Where are the electrons of Ni²³⁺?

Ni²³⁺ (boron-like nickel) has 5 electrons and a fixed nucleus, with H = Σᵢ(−½∇ᵢ² − 28/rᵢ) + W (continuum, nonrelativistic, atomic units), where W sums 1/rᵢⱼ over 10 pairs. Let n count the electrons within R of the nucleus. Bound ⟨n⟩ in an exact ground state, of energy E, for R = 0.096 and 0.25 bohr.

Bounds are rounded outwards (lower ones down, upper ones up). The gap and percentages come from the printed numbers.

The Hartree–Fock determinant 1s² 2s² 2p ²P° gives E ≤ −1014.3. So for any number t, a lower bound L on H + tn gives, in the ground state, t⟨n⟩ ≥ L − E ≥ L + 1014.3. Smearing the 5 electrons to Gaussians of width s lowers their repulsion, and their difference from a screening charge (charges q shaped like exp(−r²/a²)) has a positive Coulomb energy. Dropping that square gives Onsager's inequality W ≥ Σᵢu(rᵢ) − D, with u(r) = maxₛ[Σq erf(r/√(a² + s²))/r − 1/(√(2π)s)] and D = ΣΣqq′/√(π(a² + a′²)). That leaves independent electrons, whose lowest levels we add up. At t = 0, (q, a) = (1.4, 0.054), (1.34, 0.12), (2.23, 0.25) gives D ≤ 70.41 (the unrounded sum of self-energies near 14.5, 5.97, 7.94 and cross terms near 16.1, 13.8, 12.2). At a few radii, with one term for each Gaussian and the smeared electron's self-energy last, adding the terms as rounded:

r | best s | u(r) | screened charge 28 − ru
0.05 | 0.050 | 18.6 + 11.1 + 9.7 − 8.0 = 31.4 | 26.4
0.1 | 0.072 | 12.4 + 9.2 + 9.2 − 5.5 = 25.3 | 25.5
0.2 | 0.12 | 6.8 + 6.1 + 7.7 − 3.3 = 17.3 | 24.5
0.5 | 0.29 | 2.75 + 2.61 + 4.17 − 1.38 = 8.15 | 23.9

Lower bounds on the filled levels of −½∇² − 28/r + u are 1s² −361.16, 2s² −80.69, 2p −78.63, so E ≥ −962.33 − 70.41 ≥ −1032.8. That gap, 18.5 or 1.8% of the upper bound's size, gets divided by t, so t can't be small, while a large t distorts the atom.

The term tn is a barrier of radius R for t > 0, which bounds the count from below, and a well for t < 0, which bounds it from above. The screening is refitted each time. The table has the best t of a round series, and, if that gives information, a smaller and a larger one.

R | t | L | count
0.096 | 70 | −895.1 | ≥ 1.70
0.096 | 150 | −746.4 | ≥ 1.78
0.096 | 300 | −525.1 | ≥ 1.63
0.096 | −30 | −1094.2 | ≤ 2.67
0.096 | −70 | −1186.7 | ≤ 2.47
0.096 | −150 | −1393.9 | ≤ 2.54
0.25 | 20 | −954.7 | ≥ 2.98
0.25 | 50 | −853.5 | ≥ 3.21
0.25 | 100 | −724.0 | ≥ 2.90
0.25 | −50 | −1256.0 | ≤ 4.84
0.25 | −100 | −1494.4 | ≤ 4.81
0.25 | −200 | −1981.8 | ≤ 4.84

For the barrier of height 50 and radius 0.25, (q, a) = (1.39, 0.058), (0.98, 0.12), (2.62, 0.34) gives D ≤ 56.02 and, per electron, the lower bounds 1s² −315.88, 2s² −57.73, 2p −50.21, so H + tn ≥ −797.43 − 56.02 ≥ −853.5. Hence ⟨n⟩ ≥ (−853.5 + 1014.3)/50 ≥ 3.21. Keeping the screening of t = 0 would give only 3.19.

For the well of depth 100 and radius 0.25, (q, a) = (1.3, 0.053), (1.91, 0.11), (1.77, 0.19) gives D ≤ 86.02 and, per electron, the lower bounds 1s² −456.50, 2p³ −165.11, so H + tn ≥ −1408.33 − 86.02 ≥ −1494.4. Hence ⟨n⟩ ≤ (−1494.4 + 1014.3)/(−100) ≤ 4.81.

Taking the best rows, and that the count lies between 0 and 5:

R | subshells with ⟨r⟩ < R | determinant's count | certified count | enclosed charge 28 − ⟨n⟩
0.096 | 1s | 2.00 | 1.78 to 2.47 | 25.53 to 26.22
0.25 | 1s 2s 2p | 4.03 | 3.21 to 4.81 | 23.19 to 24.79

The intervals span 35% and 40% of the determinant's counts. On average at most 1.79 electrons lie beyond 0.25 bohr, and at least 0.19 do.